15 bosons on Haldane's sphere at 2l = 9 with Coulomb repulsion

N = 15 bosons share the 10 orbitals of one Landau level on a sphere, a finite shell with l = 9/2. That is one flux quantum above the value 2l = (2/3) N − 2 of the Read–Rezayi ν = 3/2 state. With n_m the number of pairs of angular momentum 2l − m (m even), and Haldane's pseudopotentials V_m as coefficients,
H = 0.9762 n₀ + 0.3867 n₂ + 0.2999 n₄ + 0.2654 n₆ + 0.2508 n₈.
These are the rounded values for 1/r (in units of e²/εℓ) in the n = 0 Landau level, with r the chord in magnetic lengths ℓ and radius √(9/2). There is no neutralizing background. Bound the ground-state energy E.

Bounds are rounded outwards (lower ones down, upper ones up), and the certificate's constant down. Gaps come from the printed numbers, and the shares of the excess are rounded to sum to 100%.

The 5 numbers n_m ≥ 0 sum to 105. Spread evenly over the pair states they give 57.76, the mean energy of all 1,307,504 states. The occupations 4000080003 of the L_z orbitals give E ≤ 49.04. An unrestricted condensate (80 ms) gives E ≤ 50.44. The best vector in 30,441 occupation states (2 s) gives E ≤ 45.99. Gaps to the best upper bound are given as shares of the 11.77 gained below that mean.

Minimizing ⟨H⟩ over mean n_m, under conditions that every state obeys, bounds E from below. The rank-k density multipole has the square G_k = 15 + 2 Σ R_k(m) n_m ≥ 0, where the 6j symbol in R_k(m) = 10(−1)^m{9/2 9/2 9−m; 9/2 9/2 k} makes it a polynomial in x = (9 − m)(10 − m)/49.5 − 1: R₁ = x, R₂ = (99 x² + 2 x − 33)/64.
With G₁ alone, the minimum 37.08 has n₂ ≈ 64.47 and n₄ ≈ 40.53, where R₁ ≈ 0.131, −0.394 and G₁ = 0. Dually, with rounded multipliers, every V_m ≥ 0.3649 + 0.1653 R₁, and Σ R_k n_m ≥ −7.5, so E ≥ 105·0.3649 − 7.5·0.1653 ≥ 37.07.
With G₁ and G₂ alone, the minimum 42.43 has n₀ ≈ 8.89, n₂ ≈ 70.99 and n₈ ≈ 25.11, where R₂ ≈ 0.545, −0.485, 0.879 and G₁ = G₂ = 0. Dually, again with rounded multipliers, every V_m ≥ 0.4558 + 0.4581 R₁ + 0.2668 R₂, so E ≥ 105·0.4558 − 7.5·0.7249 ≥ 42.42.
With G₁, …, G₃ alone, the minimum 44.63 has n₀ ≈ 13.98, n₂ ≈ 56.30, n₆ ≈ 34.58 and n₈ = 3/22, where R₃ ≈ 0.294, −0.261, 0.092, −0.758 and G₁ = G₂ = G₃ = 0.
Each row gives the bound, and the multipole that its minimum violates most, both from unrounded n_m.
conditions | E ≥ | gap | worst multipole | time
G_k, k ≤ 1 | 37.08 | 76% | G₂ = −71 | <1 ms
G_k, k ≤ 2 | 42.43 | 30% | G₃ = −55 | <1 ms
G_k, k ≤ 3 | 44.63 | 12% | all ≥ 0 | <1 ms
Onsager's choice, subtracting the potential's own multipole expansion, gives 42.99 (gap 25%).

A rounded certificate for the full linear program subtracts
0.204 G₁ + 0.128 G₂ + 0.04 G₃
from H, leaving the constant −5.58000 and pair energies ≥ 0.47788. So E ≥ 105·0.47788 − 5.58000 ≥ 44.59. The best trial state's excess of 1.40 over that sits, by unrounded values, in G₃ (38%), G₂ (33%) and n₄ (24%), with the other 5% in smaller terms. The unrounded certificate, which isn't printed, proves the stronger 44.63.

In all, 44.63 ≤ E ≤ 45.99, with the lower bound from the unrounded certificate.

The mean n_m at each optimum, and the structure factor from all the unrounded n_m (uncertified):
m | x | spread evenly | linear program | best trial
0 | 0.82 | 36.27 | 13.98 | 17.07
2 | 0.13 | 28.64 | 56.30 | 45.23
4 | −0.39 | 21.00 | 0 | 16.48
6 | −0.76 | 13.36 | 34.58 | 21.45
8 | −0.96 | 5.73 | 0.14 | 4.78
G_k/15 for k = 1, …, 9, linear program: 0, 0, 0, 1.32, 6.44, 2.32, 0.59, 3.41, 2.38.
Best trial: 0.01, 0.24, 0.87, 2.02, 3.91, 2.59, 1.94, 2.76, 2.46.

Adding ⟨H⟩ ≤ 45.99 and extremizing each quantity proves that every ground state has 13.97 ≤ ⟨n₀⟩ ≤ 17.45, 38.84 ≤ ⟨n₂⟩ ≤ 56.86, 12.05 ≤ ⟨G₅⟩ ≤ 96.82 and G₁ ≤ 6.65. As L(L + 1) = 24.75 G₁, its angular momentum is L ≤ 23/2, out of a possible 135/2.